Orientation of chlorogermane in 80 kV/cm

Treat chlorogermane (SMILES [Cl][GeH3]) as a rigid symmetric top with B = 4.204 GHz. A static field of 80 kV/cm acts on its dipole of 2.1 D (B3LYP/def2-SVPD). The coupling is 0.5034 GHz per D·kV/cm. In units of B, rounded, with constants dropped and nuclear spin ignored,

H = J² − 20.1 cos θ,

where θ is the angle between axis and field. The angular momentum J has projection M = 1 on the field and K = −1 on the axis. Bound the lowest energy E in this sector, and its ⟨cos θ⟩. All claims are about this model, not about experiment.

Bounds, including derived ones and the tabulated min U and max U, are rounded outwards (lower ones down, upper ones up). Slacks come from the printed numbers.

Put c = cos θ and write the state's θ dependence as (1 − c)f(c). Then H takes f to −(1 − c²)f″ + (2 + 4c)f′ + (2 − 20.1c)f. Dropping the derivatives gives E ≥ −18.10, from c = 1. The field-free state f = 1 has ⟨c⟩ = −0.5 and ⟨c²⟩ = 0.4, so E ≤ 12.05.

For f = exp(∫W dc) the local energy is

U = 2 − 20.1c + (2 + 4c)W − (1 − c²)(W′ + W²),

and Barta's inequalities put E between its least and greatest values on [−1, 1]. The least is concave in W, so finding a good polynomial W is a convex problem.

W = 2.9 gives U = −0.61 − 8.5c + 8.41c², with minimum −2.758 at c = 0.51.

W = 3.315 − 0.68c gives U ≈ −1.6792 − 3.6916c + 7.1268c² − 4.5084c³ + 0.4624c⁴, with minima −2.292 at c = 0.41 and −2.290 at c = 1.

W = 3.5212 − 1.2215c + 0.375c² gives U ≈ −2.13495 − 0.60591c + 2.90839c² − 5.43617c³ + 3.99234c⁴ − 0.91613c⁵ + 0.14063c⁶, with minima −2.1775 at c = 0.18 and −2.1775 at c = 0.7.

In the table, Ritz's upper bound uses a polynomial f of one degree more than W. Degree 25 gives E ≤ −2.15478849, which is 14.2 below the field-free state's energy. Slack is the distance from min U up to that bound, relative to 14.2. The moments are those of the dual optimum, an uncertified distribution on the lowest points of U.

degree of W | min U | slack | max U | Ritz | ⟨c⟩ | ⟨c²⟩ | time
0 | −2.76 | 4.3% | 17 | 2.8 | 0.530 | 0.281 | 30 ms
1 | −2.30 | 1.0% | 15 | −0.9 | 0.522 | 0.326 | 50 ms
2 | −2.178 | 0.16% | 12 | −1.97 | 0.523 | 0.336 | 70 ms
3 | −2.1628 | 0.056% | 11 | −2.140 | 0.524 | 0.337 | 100 ms
5 | −2.15578 | 0.0070% | 7.8 | −2.154774 | 0.524 | 0.338 | 200 ms
7 | −2.15499 | 0.0014% | 5.6 | −2.15478849 | 0.524 | 0.338 | 200 ms
10 | −2.154817 | 0.00020% | 2.7 | −2.15478849 | 0.524 | 0.338 | 500 ms

The state of degree 25 has ⟨c⟩ = 0.524 and ⟨c²⟩ = 0.338. Altogether −2.154817 ≤ E ≤ −2.15478849, or about −9.059 GHz for chlorogermane. Barta's lower bound is closer than Ritz's upper one at degree 0, 1, 2 and 3. The constant W = 20.1/4 would make U flat, and the bound exact, if the cos²θ coupling were W² ≈ 25.3 in place of 0.

E is concave in the coupling x = 20.1 of cos θ, with slope −⟨cos θ⟩. Lower bounds on either side (each from its own W), with the Ritz bound at x (rounded up), therefore enclose the slope. W of degree 0 gives E ≥ 1.7 at x = 10.1 and E ≥ −8.6 at 30.1, so (1.7 + 2.1)/10 ≤ ⟨cos θ⟩ ≤ (−2.1 + 8.6)/10, or 0.38 ≤ ⟨cos θ⟩ ≤ 0.65. W of degree 1 gives E ≥ −0.79 at x = 17.1 and E ≥ −3.92 at 23.1, so (−0.79 + 2.15)/3 ≤ ⟨cos θ⟩ ≤ (−2.15 + 3.92)/3, or 0.45 ≤ ⟨cos θ⟩ ≤ 0.59. W of degree 10 gives E ≥ −2.10245 at x = 20 and E ≥ −2.20731 at 20.2, so (−2.10245 + 2.15478)/0.1 ≤ ⟨cos θ⟩ ≤ (−2.15478 + 2.20731)/0.1, or 0.5233 ≤ ⟨cos θ⟩ ≤ 0.5253. The mean dipole of chlorogermane along the field is between 1.0989 and 1.1032 D.

Gaps and ratios use the printed bounds unless stated. Intermediate decimals and uncertified values are each rounded from full precision. The final lower bound is the table's at degree 10.